Ranking 5 shapes of H₅⁴⁺

Shape I: Sites 1–5 are fixed at (0,1,1), (1,1,0), (2,0,0), (3,0,1) and (4,1,1), in units of 1.6/√2.
Shape II: Sites 1–5 are fixed at (0,0,1), (1,0,0), (2,0,1), (3,0,0) and (3,1,1), in units of 1.6/√2.
Shape III: Sites 1–5 are fixed at (0,1,1), (1,0,1), (1,1,0), (2,2,0) and (3,2,1), in units of 1.6/√2.
Shape IV: Sites 1–5 are fixed at (0,0,1), (0,2,1), (1,1,0), (1,1,2) and (2,2,1), in units of 1.6/√3.
Shape V: Sites 1–5 are fixed in the xy plane at (0,0), (0,1), (1,1), (1,2) and (2,2), in units of 1.6.
Each site holds a proton. An electron in ℝ³ has H = −½Δ − Σ Zᵢ/rᵢ in atomic units, Zᵢ being the 5 charges and rᵢ its distances to them. How do I, II, III, IV and V rank by the ground energy E, and by E + U with the nuclear repulsion U?

Bounds are rounded outwards (lower ones down, upper ones up). Differences and the percentage come from the printed bounds.

First, each one's point group, its repulsion, and the upper bound from an atomic orbital exp(−Zᵢrᵢ) on the best site:
I (C₂): U = 4/1.6 + 3/√7.68 + 2/√12.8 + 1/√20.48 is in [4.3625, 4.3626]. Site 3 feels the potential 2/1.6 + 2/2.77 ≈ 1.97, and gives E ≤ −2.32.
II (C₁): U = 5/1.6 + 2/√5.12 + 1/√7.68 + 2/√12.8 is in [4.9287, 4.9288]. Site 3 feels the potential 3/1.6 + 1/2.26 ≈ 2.32, and gives E ≤ −2.60.
III (C₁): U = 5/1.6 + 3/√7.68 + 1/3.2 + 1/√12.8 is in [4.7995, 4.7996]. Site 3 feels the potential 3/1.6 + 1/2.77 ≈ 2.24, and gives E ≤ −2.53.
IV (C₂v): U = 6/1.6 + 3/√(10.24/3) + 1/√(20.48/3) is in [5.7565, 5.7566]. Site 3 feels the potential 3/1.6 + 1/1.85 ≈ 2.42, and gives E ≤ −2.67.
V (C₂v): U = 4/1.6 + 3/√5.12 + 2/√12.8 + 1/√20.48 is in [4.6058, 4.6059]. Site 3 feels the potential 2/1.6 + 2/2.26 ≈ 2.13, and gives E ≤ −2.47.

By Lieb's monotonicity theorem, E can't fall if none of the 10 distances shrinks.
E(II) ≤ E(V): going from one to the other stretches R₁₅ from 3.58 to 4.53, R₂₅ from 2.77 to 3.58 and R₃₅ from 1.6 to 2.26.
E(III) ≤ E(I): going from one to the other stretches R₁₃ from 1.6 to 2.77, R₁₄ from 2.77 to 3.58, R₁₅ from 3.58 to 4.53 and R₂₅ from 3.2 to 3.58.
E(IV) ≤ E(V): sending IV's sites 1–5 to V's 1, 3, 2, 4, 5 stretches R₁₂ from 1.85 to 2.26, R₁₄ from 1.6 to 3.58, R₁₅ from 2.61 to 4.53, R₂₅ from 1.85 to 2.26, R₃₄ from 1.85 to 2.26 and R₃₅ from 1.6 to 3.58.
E(V) ≤ E(I): going from one to the other stretches R₁₃ from 2.26 to 2.77, R₂₄ from 2.26 to 2.77 and R₃₅ from 2.26 to 2.77.

Write E = −k²/2. Relative to −½Δ + k²/2, each k/rᵢ has the eigenvalue 1/n on the nth shell of Sturmians (hydrogen orbitals with exponent k) about its site. Raising these to 1/(N+1) past shell N can only strengthen the attraction, and dropping them only weaken it, so finite matrices enclose E (Birman–Schwinger). The table has these enclosures, and how many of the 10 pairs they order.
N | I | II | III | IV | V | by E | by E+U | time
2 | [−3.12, −1.78] | [−3.27, −2.08] | [−3.24, −2.01] | [−3.47, −2.50] | [−3.19, −1.91] | 0 | 0 | 50 ms
4 | [−2.66, −2.43] | [−2.94, −2.78] | [−2.87, −2.69] | [−3.297, −3.246] | [−2.79, −2.59] | 6 | 5 | 80 ms
6 | [−2.619, −2.574] | [−2.907, −2.877] | [−2.838, −2.804] | [−3.284, −3.265] | [−2.754, −2.715] | 10 | 10 | 0.2 s
9 | [−2.609, −2.596] | [−2.9001, −2.8912] | [−2.8301, −2.8205] | [−3.2792, −3.2730] | [−2.746, −2.734] | 10 | 10 | 2.7 s

With the best bounds above, the differences in E are II − IV in [0.372, 0.388], III − II in [0.061, 0.080], V − III in [0.074, 0.097] and I − V in [0.125, 0.150]. So IV < II < III < V < I. The widest enclosure is 2.0% of the least difference between IV and I, 0.664. The differences in E + U are V − I in [0.093, 0.119], III − V in [0.097, 0.120], II − III in [0.049, 0.069] and IV − II in [0.439, 0.455]. So I < V < III < II < IV.